The one-dimensional soft-Coulomb model of H₄

Four electrons on a continuous line repel by w(r) = 1/√(r² + 2.25), in atomic units. Fixed nuclei of charges 1, 1, 1 and 1 at x = −3.75, −0.75, 2.25 and 3.75 attract each with v(x) = −1/√((x + 3.75)² + 2.25) − 1/√((x + 0.75)² + 2.25) − 1/√((x − 2.25)² + 2.25) − 1/√((x − 3.75)² + 2.25). E is the lowest singlet. Nuclear repulsion is not included.

Bounds, including those on v, orbital energies and Onsager's cost, are rounded outwards (lower ones down, upper ones up). Gaps and the percentage recovered come from the printed numbers.

Cutting the line at ±16 with Neumann conditions can only lower E, and v ≥ −0.264 outside. With one, two, three or four electrons out there, their repulsion dropped and the rest bounded as below, the energy is at least −3.198 − 0.264 = −3.462, −2.507 − 2 × 0.264 = −3.035, −1.449 − 3 × 0.264 = −2.241 or −4 × 0.264 = −1.056. So a lower bound for |x| < 16 holds on the whole line, up to −3.462.

At the nuclei, v(−3.75) = −2/3 − 1/√11.25 − 1/√38.25 − 1/√58.5 = −1.257, v(−0.75) = −1/√11.25 − 2/3 − 1/√11.25 − 1/√22.5 = −1.474, v(2.25) = −1/√38.25 − 1/√11.25 − 2/3 − 1/√4.5 = −1.598 and v(3.75) = −1/√58.5 − 1/√22.5 − 1/√4.5 − 2/3 = −1.480. Inside the cuts, orbitals 1 to 6 have energies of at least −1.449, −1.266, −1.059, −0.864, −0.664, −0.522. Dropping w gives E ≥ −2 × 1.449 − 2 × 1.266 = −5.430.

Onsager: w is positive definite, so the four electrons with countercharges 0.9, 0.9, 0.8 and 0.9 at −3.75, −0.75, 2.25 and 3.75 have energy ≥ 0, self-terms included. In place of their repulsion, v becomes −0.1/√((x + 3.75)² + 2.25) − 0.1/√((x + 0.75)² + 2.25) − 0.2/√((x − 2.25)² + 2.25) − 0.1/√((x − 3.75)² + 2.25), at a cost of ½(4 + 0.9² + 0.9² + 0.8² + 0.9²)w(0) + 0.72w(1.5) + 1.53w(3) + 0.81w(4.5) + 0.72w(6) + 0.81w(7.5) ≤ 3.546. The new levels inside the cuts give E ≥ −2 × 0.166 − 2 × 0.092 − 3.546 = −4.062, recovering 74% of w's effect (about 1.86).

A preliminary trial state gives E ≤ −3.56. Bazley's inequality w ≥ P[P(w + c)⁻¹P]⁻¹P − c holds for any projection P and shift c > 0. If P keeps the orbital products with energy under the cutoff −3.56 + 6c, all others stay at or above −3.56, and a finite matrix gives the bound. Projected singly, the pairs in the orbitals (1,1,2,2), even or odd under exchange, would trade means for harmonic means:
pair | number | ⟨w⟩ | 1/⟨1/(w + 0.1)⟩ − 0.1
(1,1) even | 1 | 0.462 | 0.416
(1,2) odd | 3 | 0.356 − 0.081 ≈ 0.275 | 0.250
(1,2) even | 1 | 0.356 + 0.081 ≈ 0.437 | 0.379
(2,2) even | 1 | 0.380 | 0.309
First order is about −5.430 + 0.462 + 3 × 0.275 + 0.437 + 0.380 ≈ −3.326. The cutoff −2.96 keeps 618 singlets and gives −3.569. The best trial state's main configurations in the first eight orbitals have these uncertified weights.
orbitals | energy | in that matrix's lowest state | in the best trial state
(1,1,2,2) | −2 × 1.449 − 2 × 1.266 = −5.430 | 0.5030 | 0.5019
(1,1,2,4) | −2 × 1.449 − 1.266 − 0.864 = −5.028 | 0.1563 | 0.1566
(1,1,2,3) | −2 × 1.449 − 1.266 − 1.059 = −5.223 | 0.1418 | 0.1417
(1,2,2,3) | −1.449 − 2 × 1.266 − 1.059 = −5.040 | 0.1127 | 0.1123
(1,2,3,4) | −1.449 − 1.266 − 1.059 − 0.864 = −4.638 | 0.0132 | 0.0132
(1,1,2,6) | −2 × 1.449 − 1.266 − 0.522 = −4.686 | 0.0120 | 0.0121
(1,2,2,5) | −1.449 − 2 × 1.266 − 0.664 = −4.645 | 0.0105 | 0.0106
all others | – | 0.0505 | 0.0516

Rayleigh–Ritz with walls at ±16 gives upper bounds, and gaps are relative to w's effect, 1.86.
c | cutoff | Neumann states | lower | upper | gap | time
0.1 | −2.96 | 618 | −3.5685 | −3.5672 | 0.070% | 0.49 s
0.2 | −2.36 | 1494 | −3.56788 | −3.56737 | 0.027% | 2.3 s
With fewer states, Neumann cuts at ±6 give −3.639 inside but only −4.245 outside, and walls there give −3.479. Neumann cuts at ±10 give −3.569 inside but only −3.644 outside, and walls there give −3.566. Altogether −3.56788 ≤ E ≤ −3.56737.

Moving the four nuclei gives:
spacings | nuclear repulsion | that plus E
2, 2, 0.5 | 2.2204 | [−1.8636, −1.8623]
2.5, 2.5, 1 | 1.8566 | [−1.9563, −1.9547]
3, 3, 1.5 | 1.570942 | [−1.99694, −1.99642]
3.5, 3.5, 2 | 1.3499 | [−2.0048, −2.0029]
4.5, 4.5, 3 | 1.0428 | [−1.97053, −1.96958]
So along this path the total has a local minimum between (3, 3, 1.5) and (4.5, 4.5, 3).